Eleven strictly correlated electrons in a dome-shaped dot with a Gaussian core

In the continuous plane, eleven electrons have a density ρ that is the sum of a part ∝ exp(−r²), holding 1, and a part ∝ (1 − r²/16) for r < 4, holding 10. Pairs at distance d repel with w = 1/d − 1/√(d² + 16). V is the least mean repulsion of any plan, a joint distribution of the 11 positions with density ρ.

Bounds on V are rounded outwards (lower ones down, upper ones up), and percentages come from the printed numbers unless stated otherwise.

A first bound uses only ∫r²ρ = 1·1 + 10·(16/3) = 163/3. As Σ_{i<j} d² = 11Σ|r_i|² − |Σr_i|², the mean d² of the 55 pairs is at most (1/5)·(163/3) ≈ 10.9, and since w is falling and convex in d², V is at least 55 times w at that d²: V ≥ 6.0.

Upper bounds. The mean number N(r) within r is 1, 2, … at r = 0.704, 1.05, 1.35, 1.64, 1.91, 2.17, 2.43, 2.69, 2.97, 3.31. Cut ρ into 2200 thin annuli of equal weight, deal them into 200 equally likely configurations, optimize each one's angles and rotate it at random. Placing electrons at N(r) = t, 1 + t, 2 + t, … for 0 < t < 1 gives V ≤ 10.4072, the zigzag t, 2 − t, 2 + t, 4 − t, 4 + t, … gives 10.3460, and annealing the deal gives 10.3261 (14 s).

Lower bounds. Suppose w ≥ g = u(r) + u(r′) + Σ_{l≤L} K_l(r, r′) cos lθ at all radii and mutual angles θ, where each kernel K_l is positive semidefinite. Summed over all pairs and self-pairs, its term is a sum of squared multipole moments, which average at least those of ρ (zero for l > 0). So V ≥ 10∫ρu + ½∬ρρK₀ − ½Σ∫ρK_l(r, r). A semidefinite program finds g in 20 radial splines, and interval arithmetic checks it everywhere, lowering it slightly where needed. Gaps to the best plan are relative to its repulsion:
L | unknowns | V ≥ | gap | time | g at r = r′ = 2
0 | 210 | 5.5808 | 46% | 7 s | 0.0732
1 | 420 | 8.4968 | 18% | 9 s | 0.1472 + 0.1107 cos θ
2 | 630 | 9.6774 | 6.3% | 7 s | 0.2022 + 0.1934 cos θ + 0.0644 cos 2θ
3 | 840 | 10.1322 | 1.9% | 8 s | 0.2389 + 0.2489 cos θ + 0.1057 cos 2θ + 0.0340 cos 3θ
4 | 1050 | 10.2753 | 0.49% | 10 s | 0.2612 + 0.2827 cos θ + 0.1331 cos 2θ + 0.0536 cos 3θ + 0.0152 cos 4θ
6 | 1470 | 10.3073 | 0.18% | 16 s | 0.2729 + 0.3013 cos θ + 0.1479 cos 2θ + 0.0654 cos 3θ + 0.0238 cos 4θ + 0.0060 cos 5θ + 0.0002 cos 6θ
8 | 1890 | 10.3078 | 0.18% | 18 s | 0.2728 + 0.3013 cos θ + 0.1479 cos 2θ + 0.0656 cos 3θ + 0.0238 cos 4θ + 0.0060 cos 5θ + 0.0003 cos 6θ + 0.0001 cos 7θ + 0.0002 cos 8θ

So 10.3078 ≤ V ≤ 10.3261. What follows is uncertified. In the best plan, multipole fluctuations account for 4% of the unrounded gap (l = 0), 17% (l = 1), 6% (l = 2), 5% (l = 3), 3% (l = 4), 3% (l = 5) and 2% (l = 6). The rest is any other l, w − g on the plan's pairs, and discretization.

The bound's derivative approximates the Kantorovich potential v = δV/δρ; a trap −v would balance the repulsion. The last three columns are averages over the best plan, for an electron at r and for the count within r:
r | N(r) | ρ | v − v(3.7) | outward force | distance to nearest neighbour | count's variance
0.3 | 0.20 | 0.69 | 2.66 | 0.37 | 1.4 | 0.16
0.53 | 0.59 | 0.63 | 2.56 | 0.56 | 1.4 | 0.24
0.95 | 1.69 | 0.50 | 2.27 | 0.83 | 1.3 | 0.24
1.3 | 2.82 | 0.41 | 1.96 | 0.92 | 1.4 | 0.20
1.6 | 3.87 | 0.36 | 1.68 | 0.94 | 1.5 | 0.52
1.9 | 4.98 | 0.32 | 1.39 | 0.97 | 1.5 | 0.83
2.2 | 6.13 | 0.28 | 1.10 | 0.96 | 1.7 | 0.20
2.5 | 7.28 | 0.24 | 0.826 | 0.88 | 1.8 | 0.63
2.8 | 8.40 | 0.20 | 0.577 | 0.78 | 1.9 | 0.69
3.1 | 9.40 | 0.16 | 0.357 | 0.68 | 2.0 | 0.31
3.5 | 10.45 | 0.093 | 0.108 | 0.56 | 2.1 | 0.25
3.7 | 10.79 | 0.057 | 0 | 0.52 | 2.3 | 0.17

How closely the rounded series for g follow w at r = r′ = 2:
θ | w | L = 1 | L = 2 | L = 4 | L = 8
15° | 1.6674 | 0.2541 | 0.4448 | 0.6950 | 0.7516
30° | 0.7239 | 0.2431 | 0.4019 | 0.5650 | 0.5901
45° | 0.4198 | 0.2255 | 0.3390 | 0.4080 | 0.4117
60° | 0.2764 | 0.2026 | 0.2667 | 0.2748 | 0.2753
75° | 0.1971 | 0.1759 | 0.1965 | 0.1888 | 0.1938
90° | 0.1494 | 0.1472 | 0.1378 | 0.1433 | 0.1486
105° | 0.1193 | 0.1185 | 0.0964 | 0.1183 | 0.1192
120° | 0.0997 | 0.0919 | 0.0733 | 0.0993 | 0.0991
150° | 0.0790 | 0.0513 | 0.0669 | 0.0753 | 0.0788
180° | 0.0732 | 0.0365 | 0.0732 | 0.0732 | 0.0720

Each program's dual is a relaxed pair distribution. In any plan 11 + 2⟨Σ_{i<j} cos lθ⟩ is a mean square, but these distributions need to keep it nonnegative only for l ≤ L:
l | L = 1 | L = 2 | L = 4 | L = 8 | plan
1 | 0.6 | 0.1 | 0.2 | 0.2 | 0.3
2 | −93 | 1.7 | 0.3 | 0.3 | 0.4
3 | 39 | −82 | 3 | 2.4 | 2.0
4 | 103 | 47 | 6 | 7 | 7
5 | −30 | 18 | −35 | 1.9 | 2.3
6 | −62 | 80 | 61 | 4 | 5

Some of the plan's configurations, as radii and angles from the outermost, with their repulsion before rounding:
3.2 at 0°, 3.2 at 78°, 2.9 at 284°, 2.9 at 153°, 2.7 at 218°, 1.7 at 39°, 1.6 at 329°, 1.5 at 108°, 1.2 at 258°, 1.2 at 180°, 0.21 at 36°: repulsion 10.2
3.4 at 0°, 3.2 at 82°, 3.1 at 167°, 2.6 at 289°, 2.5 at 230°, 1.8 at 43°, 1.8 at 119°, 1.5 at 338°, 1.2 at 184°, 0.96 at 266°, 0.37 at 70°: repulsion 10.2
3.5 at 0°, 3.3 at 152°, 2.7 at 255°, 2.2 at 304°, 2.2 at 207°, 2.2 at 50°, 2.1 at 102°, 1.4 at 353°, 1.3 at 158°, 0.83 at 257°, 0.49 at 71°: repulsion 10.4
3.9 at 0°, 2.9 at 179°, 2.7 at 284°, 2.5 at 82°, 2.2 at 232°, 2.0 at 129°, 1.9 at 32°, 1.8 at 335°, 1.0 at 183°, 0.82 at 280°, 0.58 at 70°: repulsion 10.4
3.6 at 0°, 3.2 at 164°, 2.6 at 262°, 2.4 at 57°, 2.3 at 111°, 2.1 at 310°, 2.0 at 215°, 1.4 at 4°, 1.2 at 163°, 0.72 at 75°, 0.66 at 268°: repulsion 10.4